Proving the ground-state spin of a dimer of edge-sharing t₂g ions with six electrons as the crystal field varies

The cluster has six orbitals and six electrons, with model parameters in eV:
- ions A and B: orbitals xz, yz and xy at ε = 0, with xy raised by 0.3; U = 5, J = 0.8
Each atom has Σ εᵢnᵢ + U Σ nᵢ↑nᵢ↓, plus Kanamori's (U − 5J/2)nᵢnⱼ − 2J Sᵢ·Sⱼ + J(c†ᵢ↑c†ᵢ↓cⱼ↓cⱼ↑ + h.c.) for each pair of its orbitals. The hopping −t Σσ (c†ᵢσ cⱼσ + h.c.) has t = 1.4 for A(xy)–B(xy); t = −0.2 for A(xz)–B(yz) and A(yz)–B(xz).

Let H(λ) be this Hamiltonian with λ eV added to the levels of A(xy) and B(xy). E(S) is the finite model's lowest energy with six electrons and total spin S. Which spin is lowest at each point of 1.5 ≤ λ ≤ 5?

Lower bounds are rounded down (after a tiny safety margin that can shift even round values), intervals where the spin is proved are rounded inwards, and those that contain a crossing outwards. Percentages come from the printed intervals.

Values on a grid prove nothing in between, but each E is a minimum of functions linear in λ, and so is concave. It therefore lies above the chord through any two lower bounds, between their points, and below the straight line ⟨H(λ)⟩ of any one trial state, whose slope is that state's occupation of the raised orbitals. The lower bounds below come from verified Cholesky factorizations (the numbers of multiplets are 175 for S = 0, 189 for S = 1 and 35 for S = 2; 0.5 s in all), and the lines from the lowest state at each point, rounded upwards.

λ | E(0) ≥ | line above E(0) | E(1) ≥ | line above E(1) | E(2) ≥ | line above E(2) | other spins ≥
1.5 | 18.4038 | 15.4042 + 1.9998λ | 18.4918 | 15.4921 + 1.9999λ | 18.6967 | 15.6968 + 2.0001λ | 19.1999
2.95 | 21.3011 | 15.4393 + 1.9872λ | 21.3899 | 15.5216 + 1.9893λ | 21.3359 | 18.3178 + 1.0232λ | 22.0999
3 | 21.4003 | 15.462 + 1.9795λ | 21.4892 | 15.5447 + 1.9816λ | 21.3870 | 18.3198 + 1.0225λ | 22.1999
3.2 | 21.7507 | 19.4936 + 0.7054λ | 21.7238 | 18.4554 + 1.0215λ | 21.5913 | 18.3271 + 1.0201λ | 22.5999
3.36 | 21.7786 | 21.5941 + 0.055λ | 21.7572 | 21.5748 + 0.0544λ | 21.7544 | 18.3325 + 1.0185λ | 22.9199
3.5 | 21.7860 | 21.6094 + 0.0505λ | 21.7645 | 21.5897 + 0.05λ | 21.8969 | 18.3369 + 1.0172λ | 23.1999
4 | 21.8080 | 21.6545 + 0.0384λ | 21.7863 | 21.6341 + 0.0381λ | 22.4045 | 18.3504 + 1.0136λ | 24.1999
5 | 21.8386 | 21.7166 + 0.0245λ | 21.8166 | 21.6954 + 0.0243λ | 23.4156 | 18.3704 + 1.0091λ | 26.1999

The lines above E(0) from λ = 1.5 and 2.95 meet at λ ≈ 2.78571, at a height of 20.9751. The nearest rival chord, under E(2), is at 21.0369 there and clears both ends too, so S = 0 on that whole interval. Between λ = 2.95 and 3, the chord under E(2) minus the line 15.4393 + 1.9872λ above E(0) goes from 0.03436 to −0.0139, which gives S = 0 from 2.95 up to 2.985. Between λ = 3 and 2.95, the chord under E(0) minus the line 18.3198 + 1.0225λ above E(2) goes from 0.0130 to −0.035075, which gives S = 2 from 3 down to 2.9865. Between λ = 3.5 and 3.36, the chord under E(2) minus the line 21.5897 + 0.05λ above E(1) goes from 0.1322 to −0.0033, which gives S = 1 from 3.5 down to 3.364. The points were chosen one at a time, each near the middle of a long stretch that was still open. Using every interval's chords and the lines from its two ends, they decide this much:

point added | proved | share of the range left open
1.5 and 5 | S = 0 on (1.5, 1.58); S = 1 on (4.98, 5) | 97%
4 | S = 0 on (1.5, 1.62); S = 1 on (3.99, 5) | 68%
3 | S = 0 on (1.5, 2.92); S = 2 on (2.99, 3.02); S = 1 on (3.95, 5) | 29%
3.5 | S = 0 on (1.5, 2.92); S = 2 on (2.99, 3.05); S = 1 on (3.48, 5) | 14%
3.2 | S = 0 on (1.5, 2.927); S = 2 on (2.987, 3.349); S = 1 on (3.364, 5) | 2.1%
2.95 | S = 0 on (1.5, 2.985); S = 2 on (2.987, 3.349); S = 1 on (3.364, 5) | 0.49%
3.36 | S = 0 on (1.5, 2.9859); S = 2 on (2.9865, 3.3626); S = 1 on (3.3634, 5) | 0.040%

The singlet and the quintet cross somewhere in 2.9859 ≤ λ ≤ 2.9865. At λ = 3 their lines' slopes are 1.9795 and 1.0225, so raising λ favours the quintet. The quintet and the triplet cross somewhere in 3.3626 ≤ λ ≤ 3.3634. At λ = 3.36 their lines' slopes are 1.0185 and 0.0544, so raising λ favours the triplet.